Order of two Bloch levels at M in a tetragonal lattice with space group P4₁

A particle in the infinite continuum has H = −∇² + V, with

V = −0.6 C₁ − 0.6 C₂
C₁ = sin x sin z − sin y cos z
C₂ = sin(x + y) sin z + sin(x − y) cos z

The coordinates are the phases bᵢ·r of the cell's reciprocal basis, so ∇² = ∂x² + ∂y² + 0.25∂z², with energies in units of ħ²b₁²/2m. Reciprocal vectors G = (h, j, l) have integer entries, and |G|² = h² + j² + 0.25l².

At Bloch vector k = (1/2, 1/2, 0), sector A is even under (x, y, z) → (−y, x, z + π/2). Sector B is odd under (−y, x, z + π/2). Bound their lowest levels, E_A and E_B, and Δ = E_B − E_A.

Bounds are rounded outwards (lower ones down, upper ones up), and each term in a sum's upper bound is rounded up. Percentages and bounds on Δ come from the printed numbers.

Term by term V ≥ −(0.6×2 + 0.6×2) = −2.4, and subdividing the cell proves V ≥ v = −1.4.

Sector A has symmetrized waves of kinetic energy 0.5, 0.75, 0.75, …, of which seven are needed.

function | kinetic energy t | mean square
f₁ = cos(x/2) cos(y/2) | 0.5 | 1/4
f₂ = sin(x/2 + y/2) sin z + sin(x/2 − y/2) cos z | 0.75 | 1/2
f₃ = sin(x/2 + y/2) cos z − sin(x/2 − y/2) sin z | 0.75 | 1/2
f₄ = sin(3x/2 + y/2) sin z + sin(x/2 − 3y/2) cos z | 2.75 | 1/2
f₅ = sin(3x/2 − y/2) sin z − sin(x/2 + 3y/2) cos z | 2.75 | 1/2
f₆ = sin(3x/2 − y/2) cos z + sin(x/2 + 3y/2) sin z | 2.75 | 1/2
f₇ = sin(3x/2 + 3y/2) sin z + sin(3x/2 − 3y/2) cos z | 4.75 | 1/2

C₁f₁ = (1/4) f₂ − (1/4) f₃ + (1/4) f₄ + (1/4) f₅
C₂f₁ = (1/4) f₂ + (1/4) f₄ + (1/4) f₆ + (1/4) f₇
Vf₁ = −0.3 f₂ + 0.15 f₃ − 0.3 f₄ − 0.15 f₅ − 0.15 f₆ − 0.15 f₇

So f₁ has energy θ = 0.5, and squared couplings (after normalization) w₂ = 0.3²×2 = 0.18, w₃ = 0.15²×2 = 0.045, w₄ = 0.3²×2 = 0.18, w₅ = 0.15²×2 = 0.045, w₆ = 0.15²×2 = 0.045 and w₇ = 0.15²×2 = 0.045. Orthogonal to f₁, H ≥ t + v ≥ 0.75 − 1.4 = −0.65. By the Schur complement, any E below −0.65 with Σ w/(t + v − E) ≤ θ − E is a lower bound. At E = −0.84 the sum is 0.225/0.19 + 0.27/2.19 + 0.045/4.19 ≤ 1.185 + 0.124 + 0.011 = 1.320, and θ − E = 1.34, so E_A ≥ −0.84. Temple's inequality gives nothing from f₁, since −0.65, the bound on the sector's second level, doesn't exceed θ. V averages 0 in f₂, so f₁ + u f₂ has energy (0.5 − 1.2 u + 1.5 u²)/(1 + 2 u²), and u = 0.53 gives E_A ≤ 0.19.

Sector B starts at t = 0.5, 0.75, 0.75, …, of which seven are needed.

function | t | mean square
g₁ = sin(x/2) sin(y/2) | 0.5 | 1/4
g₂ = sin(x/2 + y/2) sin z − sin(x/2 − y/2) cos z | 0.75 | 1/2
g₃ = sin(x/2 + y/2) cos z + sin(x/2 − y/2) sin z | 0.75 | 1/2
g₄ = sin(3x/2 + y/2) sin z − sin(x/2 − 3y/2) cos z | 2.75 | 1/2
g₅ = sin(3x/2 − y/2) sin z + sin(x/2 + 3y/2) cos z | 2.75 | 1/2
g₆ = sin(3x/2 − y/2) cos z − sin(x/2 + 3y/2) sin z | 2.75 | 1/2
g₇ = sin(3x/2 + 3y/2) sin z − sin(3x/2 − 3y/2) cos z | 4.75 | 1/2

C₁g₁ = (1/4) g₂ − (1/4) g₃ − (1/4) g₄ + (1/4) g₅
C₂g₁ = −(1/4) g₂ + (1/4) g₄ − (1/4) g₆ − (1/4) g₇
Vg₁ = 0.15 g₃ − 0.15 g₅ + 0.15 g₆ + 0.15 g₇

Here θ = 0.5, and w₃ = 0.15²×2 = 0.045, w₅ = 0.15²×2 = 0.045, w₆ = 0.15²×2 = 0.045 and w₇ = 0.15²×2 = 0.045. E must stay below 0.75 − 1.4 = −0.65. At E = −0.69 the sum is 0.045/0.04 + 0.09/2.04 + 0.045/4.04 ≤ 1.125 + 0.045 + 0.012 = 1.182, and θ − E = 1.19, so E_B ≥ −0.69. Temple fails, as −0.65 ≤ θ. V averages 0 in g₃, so g₁ + u g₃ has energy (0.5 + 0.6 u + 1.5 u²)/(1 + 2 u²), and u = −0.4 gives E_B ≤ 0.38.

So far −0.88 ≤ Δ ≤ 1.22, which leaves the order open. Now let P project on a sector's n functions of least kinetic energy, listed above or not. Ritz's upper bound ignores the rest. Schur's lower bound keeps the couplings to them, but lowers V to −1.4 among them. Aronszajn's lowers W = V + 1.4 ≥ 0 to WP(PWP)⁻¹PW, and also bounds the second level, which Temple's inequality needs.

sector | n | Ritz (upper) | Schur | Aronszajn | Temple | (upper − best lower)/splitting | time
A | 1 | 0.50 | −0.84 | −0.69 | no bound | 481% | 2 ms
A | 3 | 0.14 | −0.10 | −0.06 | no bound | 81% | 2 ms
A | 7 | 0.12 | −0.04 | −0.02 | −0.39 | 57% | 2 ms
A | 17 | 0.038 | 0.019 | 0.020 | −0.070 | 7.3% | 3 ms
A | 42 | 0.02492 | 0.02401 | 0.02405 | 0.01503 | 0.35% | 5 ms
A | 101 | 0.0241582 | 0.0241516 | 0.0241517 | 0.0240257 | 0.0026% | 17 ms
A | 225 | 0.02415225 | 0.02415223 | 0.02415223 | 0.02415203 | 8.1×10⁻⁶% | 66 ms
B | 1 | 0.50 | −0.69 | −0.66 | no bound | 469% | 2 ms
B | 3 | 0.38 | −0.11 | −0.01 | no bound | 158% | 3 ms
B | 7 | 0.312 | 0.235 | 0.246 | −0.332 | 27% | 4 ms
B | 17 | 0.285 | 0.266 | 0.267 | 0.049 | 7.3% | 5 ms
B | 42 | 0.27196 | 0.27144 | 0.27146 | 0.25924 | 0.20% | 9 ms
B | 101 | 0.2715373 | 0.2715298 | 0.2715300 | 0.2712082 | 0.0030% | 17 ms
B | 225 | 0.27153062 | 0.27153061 | 0.27153061 | 0.27153013 | 4.0×10⁻⁶% | 81 ms

Hence 0.24737836 ≤ Δ ≤ 0.24737839, and A is lower. Among all the levels at this k (uncertified), E_A is band 1 and E_B is band 4.

First-order perturbation theory gives Δ = 0, missing the splitting. Second order gives 0.5 − 0.225/0.25 − 0.27/2.25 − 0.045/4.25 ≈ −0.5306 for A, which is provably too low, by about 224% of |Δ|. For B it gives 0.5 − 0.045/0.25 − 0.09/2.25 − 0.045/4.25 ≈ 0.2694, which is provably too low, by about 0.86% of |Δ|.

Against E_B ≈ 0.2715, at n = 7 the Ritz value, 0.3120, is 0.0405 too high and the Schur bound, 0.2356, is 0.0359 too low. The omitted part of the state has mean kinetic energy 3.3 and mean potential −0.2 (uncertified), where the bound assumes −1.4. Giving every omitted function the least of their kinetic energies, 2.75, makes the Schur bound 0.1967, which multiplies its error by 2.1. Using the floor −2.4 instead makes the Schur bound 0.0156, which multiplies its error by 7.1.